Glauber dynamics of a lattice gas on the breathing pyrochlore lattice

Every site of the breathing pyrochlore lattice (each site has 3 up-tetrahedron bonds and 3 down-tetrahedron bonds) has a particle (●) or none (○). A configuration's weight has a factor 1/4 per up-tetrahedron bond with both ends occupied, 0 per down-tetrahedron bond with both ends occupied and 1/4 per particle. At rate 1 each site is redrawn given the rest. Bound the generator's least nonzero decay rate Δ, for all large periodic systems whose sides are multiples of 6 cells.

All bounds and ranges are rounded outwards (lower limits down, upper ones up). The percentage width comes from the printed bounds.

Dobrushin's bound. A one-site difference between two coupled copies heals at rate 1. It spreads to a neighbour no faster than its influence, the total variation by which it changes that neighbour's law. So Δ ≥ 1 − Σ influence. Throughout, outside neighbours are treated as independent, even if shared or adjacent, which only adds cases. A site's law, as one neighbour (the partner) changes, with one row for each value of its odds:
other neighbours | odds ●:○ without the partner | P(●) if the partner is ●, ○ | influence
up-tetrahedron bond:
up-tetrahedron ●●, down-tetrahedron ●●● | 0:1 | 0, 0 | 0
up-tetrahedron ●●, down-tetrahedron ○○○ | 1:64 | 1/257, 1/65 | 192/16705
up-tetrahedron ●○, down-tetrahedron ○○○ | 1:16 | 1/65, 1/17 | 48/1105
up-tetrahedron ○○, down-tetrahedron ○○○ | 1:4 | 1/17, 1/5 | 12/85
down-tetrahedron bond:
up-tetrahedron ●●●, down-tetrahedron ●● | 0:1 | 0, 0 | 0
up-tetrahedron ●●●, down-tetrahedron ○○ | 1:256 | 0, 1/257 | 1/257
up-tetrahedron ●●○, down-tetrahedron ○○ | 1:64 | 0, 1/65 | 1/65
up-tetrahedron ●○○, down-tetrahedron ○○ | 1:16 | 0, 1/17 | 1/17
up-tetrahedron ○○○, down-tetrahedron ○○ | 1:4 | 0, 1/5 | 1/5
Here 1 − (3·12/85 + 3·1/5) is −2/85, so it fails.

Pairs. Minus the generator is a sum H of projectors hₓ = 1 − (conditional average over site x), which commute unless adjacent, so H² ≥ H + Σ{h,h′} over bonds. Also {h,h′} ≥ −c(h + h′), with c the two sites' maximal correlation given the rest. The largest distinct values:
bond | their odds without each other | joint weights | c²
up-tetrahedron | 1:4, 1:4 | [[1,16], [16,64]] | 192²/(17·80·17·80) = 144/7225
down-tetrahedron | 1:4, 1:4 | [[0,1], [1,4]] | 1²/(1·5·1·5) = 1/25
So the largest c on each bond equals the largest influence, and this gains nothing on Dobrushin.

The coefficient of h may depend on the other sites, which h leaves alone. An exact check shows {h,h′} + ah + a′h′ ≥ 0 with these a, listed by the site's odds without its partner, for partner ●, ○ (a dash where h vanishes):
up-tetrahedron bond: 1:64 → 0.299, 0.011; 1:16 → 0.427, 0.038; 1:4 → 0.659, 0.104
down-tetrahedron bond: 1:256 → –, 0.005; 1:64 → –, 0.016; 1:16 → –, 0.059; 1:4 → –, 0.201
Over its bonds, a site's a add up to 3·0.299 + 3·0.005 = 0.912 amid up-tetrahedron ●●●, down-tetrahedron ○○○; 0.011 + 2·0.427 + 3·0.016 = 0.913 amid up-tetrahedron ●●○, down-tetrahedron ○○○; 2·0.038 + 0.659 + 3·0.059 = 0.912 amid up-tetrahedron ●○○, down-tetrahedron ○○○; 3·0.104 + 3·0.201 = 0.915 amid up-tetrahedron ○○○, down-tetrahedron ○○○. The largest possible sum is 0.915, so Δ ≥ 0.085.

Clusters. A semidefinite program shares the products in H² among the bonds and the connected sets of k sites, so that each set's Σb{h,h′} + Σah is ≥ 0 for every boundary. Then Δ ≥ 1 − Σa, summed over the sets that contain a site.
k | shapes | boundary cases | Δ ≥ (each a constant) | Δ ≥ (each a depends on the neighbours) | unknowns in the latter | seconds
2 | 2 | 23 | fails (≈ −0.024) | 0.0905 | 10 | 0.04
3 | 3 | 145 | 0.488 | 0.515 | 41 | 0.1
4 | 6 | 734 | 0.658 | 0.668 | 92 | 1
Without the positive products of non-neighbours, k = 4 gives 0.668.

Upper bound. Δ ≤ ⟨H²⟩/⟨H⟩ for any test function. Take Σεₓuₓ, with u = 1, 0 on ●, ○ and ε having phases in multiples of π/3 whose differences have mean cosine −1/3 on up-tetrahedron bonds and −1/3 on down-tetrahedron bonds (averaging over the pattern's symmetric images gives every such bond that mean). With dₓ = hₓuₓ, the ratio is 1 + 2Σ_bonds Re(ε*ε′)⟨dd′⟩/Σ_sites |ε|²⟨d²⟩. Each average lies between its extremes over all boundary conditions of a surrounding patch:
patch | ⟨d²⟩ | ⟨dd′⟩ up-tetrahedron | ⟨dd′⟩ down-tetrahedron | Δ ≤
10 sites (0.03 s) | 0.071 to 0.148 | 0.0056 to 0.0197 | 0.0101 to 0.0266 | 0.894
14 sites (0.05 s) | 0.071 to 0.138 | 0.0056 to 0.018 | 0.0101 to 0.0246 | 0.887
20 sites (0.7 s) | 0.071 to 0.114 | 0.0056 to 0.0145 | 0.0101 to 0.0213 | 0.863
Per cell, the last is 1 + (−4·0.0056 − 4·0.0101)/(4·0.114). So 0.668 ≤ Δ ≤ 0.863, a width of 23% of the upper bound.